Certified bond orders and charges of heptafulvene in the Pariser–Parr–Pople model

The molecule is C₈H₈, with the SMILES C=C1C=CC=CC=C1. Its eight carbons, numbered in that order, have one π orbital each, and the eight bonds are 1–2–…–8 and 2–8. The Hamiltonian is H = −t Σ hᵢⱼ + U Σ nᵢ↑nᵢ↓ + Σ Vᵢⱼ(nᵢ − 1)(nⱼ − 1), where hᵢⱼ = Σσ (c†ᵢσ cⱼσ + h.c.) hops along a bond. Here t = 2.4 eV and U = 11.26 eV. The geometry is idealized as flat, with bonds of 1.4 Å, regular rings and radial bonds from the rings. The last sum has each pair of atoms once. At r Å apart, Vᵢⱼ is Ohno's form U/√(1 + (Ur/14.4)²) rounded to 0.01 eV, which at the shortest distances gives 7.59 eV at 1.40 Å, 5.35 eV at 2.37 Å and 5.09 eV at 2.523 Å.

Consider the lowest state of this finite lattice model with eight π electrons and total spin S = Sᶻ = 0, or the equal mixture if there are several. We bound its expectation values of 12 local operators X, such as h₁₂, n₁, n₃↑n₃↓ and S₁·S₂. A bond's order is ⟨hᵢⱼ⟩/2.

Bounds are rounded outwards (lower ones down, upper ones up, after a tiny safety margin that can shift even round values). Ratios and percentages come from the printed numbers.

The Hückel levels are −5.019, −3.463, −2.993, −0.519, 1.068, 1.863, 4.325 and 4.737 eV, so eight free electrons close a shell below a gap of 1.587 eV. Atom by atom, the frontier orbitals are (0.70, 0.15, −0.33, −0.22, 0.29, 0.29, −0.22, −0.33) at −0.519 eV and (0, 0, 0.52, −0.23, −0.42, 0.42, 0.23, −0.52) at 1.068 eV. A Lanczos vector of spin 0 over 4900 determinants shows that the lowest singlet has ⟨H⟩ ≤ −16.8925 eV, against −15.5002 eV for the best determinant found, a correlation energy of 1.3923 eV. So that singlet's ⟨X⟩ lies between the least and greatest values over all moments that obey its ceiling on ⟨H⟩, make ⟨A†B⟩ a positive semidefinite matrix, and have ⟨A†Z⟩ = 0 for Z = Σnᵢ − 8 and the total Sᶻ and S⁺. They are also invariant under spin rotations and the symmetry (3↔8, 4↔7, 5↔6). A and B run over 1, cᵢσ, nᵢ, nᵢ↑nᵢ↓, cᵢ↑cᵢ↓ and the spins Sᵢ and the families below, together with adjoints, spin-rotated images and i ↔ j.

level | added | moments | ⟨H⟩ ≥ | room under the ceiling | room/correlation energy | seconds for all X
1 | nᵢ↓cᵢ↑ on the 8 atoms | 164 | −19.9698 | 3.0773 | 221% | 3.2
2 | c†c and cc on all 28 pairs (the D, Q and G conditions); Sᶻᵢcⱼ↑ + S⁻ᵢcⱼ↓ on the 8 bonds | 833 | −17.1369 | 0.2444 | 18% | 76
3 | nᵢcⱼ↑ on the 8 bonds; c†ⱼ↓cᵢ↑cᵢ↓ on the 8 bonds; Sᶻᵢcₖ↑ + S⁻ᵢcₖ↓ on the 9 pairs i, k two bonds apart | 1661 | −17.0757 | 0.1832 | 13% | 210
4 | stationarity conditions, ⟨[H, A†B]⟩ = 0, true of any eigenstate, for A and B of the form cᵢ↑ or nᵢ↓cᵢ↑ | 1703 | −17.0756 | 0.1831 | 13% | 220

Each end of each interval on ⟨X⟩ has its own verified certificate.

X | free electrons | level 1 | level 2 | level 3 | level 4 | symmetry-averaged trial state
h₁₂ | 1.513 | [−0.44, 2.01] | [1.10, 1.79] | [1.177, 1.760] | [1.234, 1.700] | 1.560
h₂₃ | 0.900 | [−0.09, 1.42] | [0.51, 1.01] | [0.543, 0.974] | [0.643, 0.899] | 0.737
h₃₄ | 1.531 | [0.14, 1.97] | [1.22, 1.72] | [1.277, 1.701] | [1.323, 1.647] | 1.560
h₄₅ | 1.073 | [−0.06, 1.96] | [0.58, 1.22] | [0.618, 1.170] | [0.736, 1.076] | 0.857
h₅₆ | 1.475 | [−0.48, 2.01] | [1.06, 1.76] | [1.144, 1.733] | [1.219, 1.655] | 1.528
h₁₂ − h₂₃ | 0.613 | [−1.70, 2.04] | [0.13, 1.25] | [0.241, 1.191] | [0.364, 1.026] | 0.823
n₁ | 1.311 | [0.26, 1.87] | [0.84, 1.30] | [0.874, 1.260] | [1.009, 1.122] | 1.063
n₃ | 0.942 | [0.40, 1.58] | [0.79, 1.11] | [0.819, 1.088] | [0.909, 1.005] | 0.955
n₂↑n₂↓ | 0.238 | [−0.01, 0.78] | [0.09, 0.35] | [0.111, 0.331] | [0.154, 0.277] | 0.211
n₃↑n₃↓ | 0.222 | [−0.01, 0.63] | [0.075, 0.242] | [0.088, 0.234] | [0.114, 0.200] | 0.161
S₁·S₂ | −0.215 | [−0.74, 0.74] | [−0.49, −0.20] | [−0.471, −0.229] | [−0.449, −0.243] | −0.367
S₂·S₃ | −0.076 | [−0.69, 0.69] | [−0.190, −0.001] | [−0.167, −0.014] | [−0.163, −0.018] | −0.077

Level 2 proves that bond 1–2 has a higher order than 2–3. Level 3 proves that the interaction lowers ⟨S₁·S₂⟩. Level 4 proves that the interaction lowers ⟨n₃↑n₃↓⟩ and that atom 1 has a negative π charge. No level proves that atom 3 has a positive π charge, as in the trial state. Subtracting level 4's intervals of h₁₂ and h₂₃ would give [0.335, 1.057], 1.09 times as wide as bounding the difference itself. Stationarity narrows the intervals by 5% for S₂·S₃ up to 71% for n₁.

A worse trial state raises the ceiling. At level 3 the interval for h₂₃ then grows like this:

ceiling raised by | room | interval | width/√room
0 | 0.1832 | [0.543, 0.974] | 1.0
0.2 | 0.3832 | [0.439, 1.060] | 1.0
0.5 | 0.6832 | [0.323, 1.146] | 1.0
3 | 3.1832 | [−0.229, 1.407] | 0.92

From the first row to the third, the width goes as the room to the power 0.49, near the ½ expected if the least energy at fixed ⟨X⟩ is quadratic in ⟨X⟩.